Ground state of a quantum graph with one independent loop and nine Dirichlet ends

The wires are AB, AC, BD, CE, CF, DK, EG, FH, GI, HK, IJ, AO, BO, DO, EO, FO, GO, HO, IO, KO of length 1. On each, the Hamiltonian is −d²/dx². At an end marked O, ψ = 0. At the vertices A to K, ψ is continuous and its outgoing slopes add up to zero. Bound the lowest level λ₁.

Bounds are rounded outwards (lower ones down, upper ones up), and the tabulated energies are rounded up. Gaps come from the printed bounds.

The total length is 20, and cutting IJ would isolate a part from O, so rearrangement onto an interval with one free end gives λ₁ ≥ π²/1600 ≥ 0.00616.

The torsion function w solves −w″ = 1. Its vertex values, named after the vertices, obey Σ(own − neighbour's)/ℓ = Σℓ/2, summed over a vertex's wires, of lengths ℓ:

6A − 2B − 2C = 3
−2A + 6B − 2D = 3
−2A + 6C − 2E − 2F = 3
−2B + 6D − 2K = 3
−2C + 6E − 2G = 3
−2C + 6F − 2H = 3
−2E + 6G − 2I = 3
−2F + 6H − 2K = 3
−2G + 6I − 2J = 3
−2I + 2J = 1
−2D − 2H + 6K = 3

So (A, B, C, D, E, F, G, H, I, J, K) = (142, 127, 182, 122, 145, 142, 136, 127, 146, 185, 122)/78.

wire | ℓ | w, with x from the first end | maximum | ∫w | ∫w²
AB | 1 | 71/39 + 4x/13 − x²/2 | 1.868 at x = 4/13 | 47/26 | 3.27222
AC | 1 | 71/39 + 79x/78 − x²/2 | 7/3 at C | 2.1603 | 4.69001
BD | 1 | 127/78 + 17x/39 − x²/2 | 1.723 at x = 17/39 | 1.6795 | 2.82241
CE | 1 | 7/3 + x/39 − x²/2 | 2.334 at x = 1/39 | 85/39 | 4.77030
CF | 1 | 7/3 − x/78 − x²/2 | 7/3 at C | 2.1603 | 4.69001
DK | 1 | 61/39 + x/2 − x²/2 | 1.689 at x = 1/2 | 1.6474 | 2.71543
EG | 1 | 145/78 + 5x/13 − x²/2 | 1.933 at x = 5/13 | 49/26 | 3.55427
FH | 1 | 71/39 + 4x/13 − x²/2 | 1.868 at x = 4/13 | 47/26 | 3.27222
GI | 1 | 68/39 + 49x/78 − x²/2 | 1.941 at x = 49/78 | 1.8910 | 3.57874
HK | 1 | 127/78 + 17x/39 − x²/2 | 1.723 at x = 17/39 | 1.6795 | 2.82241
IJ | 1 | 73/39 + x − x²/2 | 2.3718 at J | 86/39 | 4.88481
AO | 1 | 71/39 − 103x/78 − x²/2 | 71/39 at A | 0.9936 | 1.26480
BO | 1 | 127/78 − 44x/39 − x²/2 | 1.628 at B | 35/39 | 1.02770
DO | 1 | 61/39 − 83x/78 − x²/2 | 61/39 at D | 0.8654 | 0.95415
EO | 1 | 145/78 − 53x/39 − x²/2 | 1.859 at E | 1.0128 | 1.31518
FO | 1 | 71/39 − 103x/78 − x²/2 | 71/39 at F | 0.9936 | 1.26480
GO | 1 | 68/39 − 97x/78 − x²/2 | 68/39 at G | 0.9551 | 1.16700
HO | 1 | 127/78 − 44x/39 − x²/2 | 1.628 at H | 35/39 | 1.02770
IO | 1 | 73/39 − 107x/78 − x²/2 | 73/39 at I | 1.0192 | 1.33219
KO | 1 | 61/39 − 83x/78 − x²/2 | 61/39 at K | 0.8654 | 0.95415

For a positive function, the least value of −w″/w is a lower bound (Barta), so λ₁ ≥ 1/max w ≥ 0.4216. As a trial state, w gives λ₁ ≤ ∫w/∫w² ≈ 29.603/51.381, at most 0.5762.

Grounding one more vertex (ψ = 0 there) gives a lowest level of at most λ₂. The new torsion function peaks at 2.309 for A, 2.349 for B, 57/26 for C, 2.361 for D, 2 for E, 2.309 for F, 2.042 for G, 2.349 for H, 2.209 for I, 2.273 for J and 2.361 for K. With E grounded it has A = 3/2, B = 3/2, C = 3/2, D = 3/2, F = 3/2, G = 1, H = 3/2, I = 3/2, J = 2, K = 3/2 and peaks at J, so Barta gives λ₂ ≥ 0.500.

With more digits, the energy of w is 29.6026/51.3805 ≈ 0.57614, and its variance is 20/51.3805 − 0.57614² ≈ 0.0573. Temple's inequality needs λ₂ above that energy, so 0.5 is of no use with w. Each further step solves −v″ = w and replaces w by v. The table gives its energy and variance, and Temple's bound both with λ₂ ≥ 0.5 and with λ₂ ≥ 0.707, which an exact count of levels proves.

step | upper | variance | lower, with 0.5 | with 0.707 | smaller gap/upper | time so far
1 | 0.5762 | 0.0573 | no bound | 0.1381 | 76% | <1 ms
2 | 0.56506 | 0.00157 | no bound | 0.5539 | 2.0% | 4 ms
3 | 0.5626 | 0.00055 | no bound | 0.5587 | 0.69% | 6 ms
4 | 0.56143 | 0.00027 | no bound | 0.5595 | 0.34% | 10 ms

With the bound on λ₂ at 1.26 times the last energy, this converges slowly. On a wire of length ℓ, a solution of energy k² is fixed by its end values, which allows an exact count. The number of levels below k² is Σ⌊kℓ/π⌋ plus the number of negative Gaussian pivots of the vertex matrix with diagonal Σ cot kℓ and off-diagonals −1/sin kℓ.

Here every kℓ is below π, so only the pivots count.

k | pivots, A to K | count
0.7482 | 3.23, 2.56, 2.39, 2.33, 2.30, 1.93, 2.11, 2.02, 2.16, 0.077, 0.0026 | 0
0.7483 | 3.23, 2.56, 2.39, 2.33, 2.30, 1.93, 2.11, 2.01, 2.16, 0.077, −0.0074 | 1

The count alone gives 0.55980 ≤ λ₁ ≤ 0.55996.